From D towards DQG, one inequality at a time: HBF, (5e, 5o)

The model geometry is Cs, with these bond lengths in Å: B–F 1.30; B–H 1.22. Angle: H–B–F 121°. H is the Coulomb Hamiltonian of 5 electrons in the 5 natural orbitals of a ²A′ CASSCF/cc-pVTZ solution, with 5 inner orbitals (5 a′) kept full. This finite model is defined by its integrals in double precision, and its lower bounds say nothing about the continuum.

Orbitals (Cs labels; main atomic weights; outer means beyond the valence shells):
1 (a′): σ(B–F); F 2p 76%, B 2p 13%
2 (a″): F 2pπ
3 (a′): on B; B 2p 61%, B 2s 31%
4 (a″): partly outer F p
5 (a′): partly outer

The determinant Φ with occupations |22100⟩ and unpaired spins up lies at −124.7299 hartree. E is H's lowest doublet eigenvalue, in millihartree (mEh) from there, and −E will be called the correlation energy. Starting from the D lower bound, how much does each short violated inequality of type Q or G buy?

Energy bounds are rounded outwards (lower ones down, upper ones up). The gaps and percentages that follow come from the printed numbers.

⟨H⟩ is linear in the one- and two-electron density matrices (the moments), so its minimum under conditions that every state obeys is a lower bound, here certified in interval arithmetic. The minimizing moments are called the optimum. With annihilators a, occupations n = a†a and their total N, ⟨B†B⟩ ≥ 0 for any linear combination B of monomials aa (D), a†a† (Q) or a†a (G). With S_z = S = 1/2, the sum rules are ⟨X(N↑ − 3)⟩ = ⟨X(N↓ − 2)⟩ = ⟨XS₊⟩ = 0 for X = 1 or a†a.

Full CI (39 ²A′ functions) gives a state Ψ with the leading weights |22100⟩ 0.983, |11111⟩ 0.0072, |20120⟩ 0.0050, |02102⟩ 0.0040, |11210⟩ 0.00021 and occupations 1.984, 1.982, 1.000, 0.018, 0.016. Ψ proves E ≤ −54.750 and is numerically exact, so a lower bound's gap to that is its own slack. D gives E ≥ −834.8, a gap of 1425% of the correlation energy, and DQG gives E ≥ −55.411 (1.2%, in 0.1 s). Each step below finds a few monomials that expose a violation in the last optimum, imposes the condition on all their combinations (a small block of its matrix), and minimizes again. Progress is given as a share of the way from D to DQG. Moments are uncertified, and those of the D optimum include the occupations 2.222, 0.021, 2.475, 0.002, 0.280.

Step 1. The optimum violates G on orbitals 1 [σ(B–F)] and 3 [on B]. For B = a†₃↑a₁↓, B†B = n₁↓(1−n₃↑) = n₁↓ − n₁↓n₃↑ has the rounded mean 0.000 in Ψ, but −1.639 in that optimum. Then E ≥ −812.8, up by 22.0, and 2.8% of the way.

Step 2. The optimum violates Q on orbital 1 [σ(B–F)]. For B = a†₁↑a†₁↓, B†B = (1−n₁↑)(1−n₁↓) = 1 − n₁↑ − n₁↓ + n₁↑n₁↓ has the mean 0.004 in Ψ, but −1.029 in that optimum. Then E ≥ −801.7, up by 11.1, and 4.2% of the way.

Step 3. The optimum violates G on orbitals 1 [σ(B–F)] and 2 [F 2pπ]. Take B₁ = a†₁↓a₂↓ and B₂ = a†₂↑a₁↑.
rounded mean of | Ψ | after step 2
B₁†B₁ = (1−n₁↓)n₂↓ = n₂↓ − n₁↓n₂↓ | 0.007 | 0.061
B₂†B₂ = n₁↑(1−n₂↑) = n₁↑ − n₁↑n₂↑ | 0.008 | −0.270
B₁†B₂ = a†₂↓a₁↓a†₂↑a₁↑ = a†₂↑a†₂↓a₁↓a₁↑ | 0.001 | −0.865
The last column's −0.270 for B₂ is already impossible, and the cross term makes it worse. For B = B₁ + B₂, ⟨B†B⟩ = 0.061 − 0.270 − 2×0.865 = −1.939, against 0.017 in Ψ. Then E ≥ −770.1, up by 31.6, and 8.3% of the way.

Step 4. The optimum violates Q on orbital 3 [on B]. For B = a†₃↑a†₃↓, B†B = (1−n₃↑)(1−n₃↓) = 1 − n₃↑ − n₃↓ + n₃↑n₃↓ has the rounded mean 0.000 in Ψ, but −0.622 in that optimum. Then E ≥ −693.3, up by 76.8, and 18% of the way.

Step 5. The optimum violates G on orbitals 1 [σ(B–F)] and 2 [F 2pπ]. For B = a†₁↑a₂↑, B†B = (1−n₁↑)n₂↑ = n₂↑ − n₁↑n₂↑ has the mean 0.007 in Ψ, but −0.646 in that optimum. Then E ≥ −582.3, up by 111.0, and 32% of the way.

Step 6. The optimum violates G on orbitals 1 [σ(B–F)], 2 [F 2pπ] and 3 [on B]. Take B₁ = a†₃↑a₂↓ and B₂ = a†₁↑a₂↓.
rounded mean of | Ψ | after step 5
B₁†B₁ = n₂↓(1−n₃↑) = n₂↓ − n₂↓n₃↑ | 0.000 | −0.118
B₂†B₂ = (1−n₁↑)n₂↓ = n₂↓ − n₁↑n₂↓ | 0.006 | −0.146
B₁†B₂ = −n₂↓a†₁↑a₃↑ | 0.001 | 0.700
The last column's −0.146 for B₂ is already impossible, and the cross term makes it worse. For B = B₁ − B₂, ⟨B†B⟩ = −0.118 − 0.146 − 2×0.700 = −1.664, against 0.004 in Ψ. Then E ≥ −563.4, up by 18.9, and 35% of the way.

Step 7. The optimum violates G on orbitals 1 [σ(B–F)] and 3 [on B]. Take B₁ = a†₃↑a₁↓ and B₂ = a†₁↑a₁↓.
rounded mean of | Ψ | after step 6
B₁†B₁ = n₁↓(1−n₃↑) = n₁↓ − n₁↓n₃↑ | 0.000 | 0.059
B₂†B₂ = (1−n₁↑)n₁↓ = n₁↓ − n₁↑n₁↓ | 0.004 | 0.018
B₁†B₂ = −n₁↓a†₁↑a₃↑ | 0.001 | 0.711
For B = B₁ − B₂, the last column gives ⟨B†B⟩ = 0.059 + 0.018 − 2×0.711 = −1.345, against 0.002 in Ψ. Then E ≥ −543.8, up by 19.6, and 37% of the way.

Step 8. The optimum violates G on orbitals 1 [σ(B–F)], 2 [F 2pπ] and 3 [on B]. Take B₁ = a†₃↑a₂↓ and B₂ = a†₂↑a₁↓.
rounded mean of | Ψ | after step 7
B₁†B₁ = n₂↓(1−n₃↑) = n₂↓ − n₂↓n₃↑ | 0.000 | 0.000
B₂†B₂ = n₁↓(1−n₂↑) = n₁↓ − n₁↓n₂↑ | 0.006 | −0.053
B₁†B₂ = a†₂↓a₃↑a†₂↑a₁↓ = a†₂↑a†₂↓a₃↑a₁↓ | 0.000 | 0.811
The last column's −0.053 for B₂ is already impossible, and the cross term makes it worse. For B = B₁ − B₂, ⟨B†B⟩ = 0.000 − 0.053 − 2×0.811 = −1.675, against 0.006 in Ψ. Then E ≥ −539.4, up by 4.4, and 38% of the way.

Step 9. The optimum violates G on orbitals 1 [σ(B–F)], 3 [on B] and 5 [partly outer]. Take B₁ = a†₃↑a₁↓ and B₂ = a†₃↑a₅↓.
rounded mean of | Ψ | after step 8
B₁†B₁ = n₁↓(1−n₃↑) = n₁↓ − n₁↓n₃↑ | 0.000 | 0.019
B₂†B₂ = (1−n₃↑)n₅↓ = n₅↓ − n₃↑n₅↓ | 0.000 | 0.008
B₁†B₂ = (1 − n₃↑)a†₁↓a₅↓ | 0.000 | 0.305
In the last column the cross term's size exceeds the Cauchy–Schwarz limit √(0.019×0.008) = 0.012. For B = B₁ − B₂, ⟨B†B⟩ = 0.019 + 0.008 − 2×0.305 = −0.583, against 0.000 in Ψ. Then E ≥ −482.8, up by 56.6, and 45% of the way.

Step 10. The optimum violates G on orbitals 1 [σ(B–F)], 2 [F 2pπ], 3 [on B] and 4 [partly outer F p]. Take B₁ = a†₃↑a₄↑ and B₂ = a†₂↑a₁↑.
rounded mean of | Ψ | after step 9
B₁†B₁ = (1−n₃↑)n₄↑ = n₄↑ − n₃↑n₄↑ | 0.000 | 0.066
B₂†B₂ = n₁↑(1−n₂↑) = n₁↑ − n₁↑n₂↑ | 0.008 | 0.007
B₁†B₂ = a†₄↑a₃↑a†₂↑a₁↑ = a†₂↑a†₄↑a₃↑a₁↑ | 0.000 | −0.323
In the last column the cross term's size exceeds the Cauchy–Schwarz limit √(0.066×0.007) = 0.021. For B = B₁ + B₂, ⟨B†B⟩ = 0.066 + 0.007 − 2×0.323 = −0.573, against 0.008 in Ψ. Then E ≥ −479.5, up by 3.3, and 46% of the way.

Some later steps, taken in the same way:
step | type | the block's lowest eigenvalue | E ≥ | of the way | gap over −E
15 | G | −0.34 | −375.4 | 59% | 586%
20 | G | −0.13 | −329.1 | 65% | 501%
30 | Q | −0.065 | −261.2 | 74% | 377%
40 | Q | −0.061 | −228.9 | 78% | 318%

At step 10, withdrawing the block of step 1, 2, 3, 4, 5, 6, 7, 8, 9 or 10 would cost under 0.1, under 0.1, 67.3, 18.2, 23.1, 34.6, 14.7, 10.6, 58.7 or 3.3 mEh. After step 40, the whole matrices still have an eigenvalue of −0.083 in Q and −0.36 in G.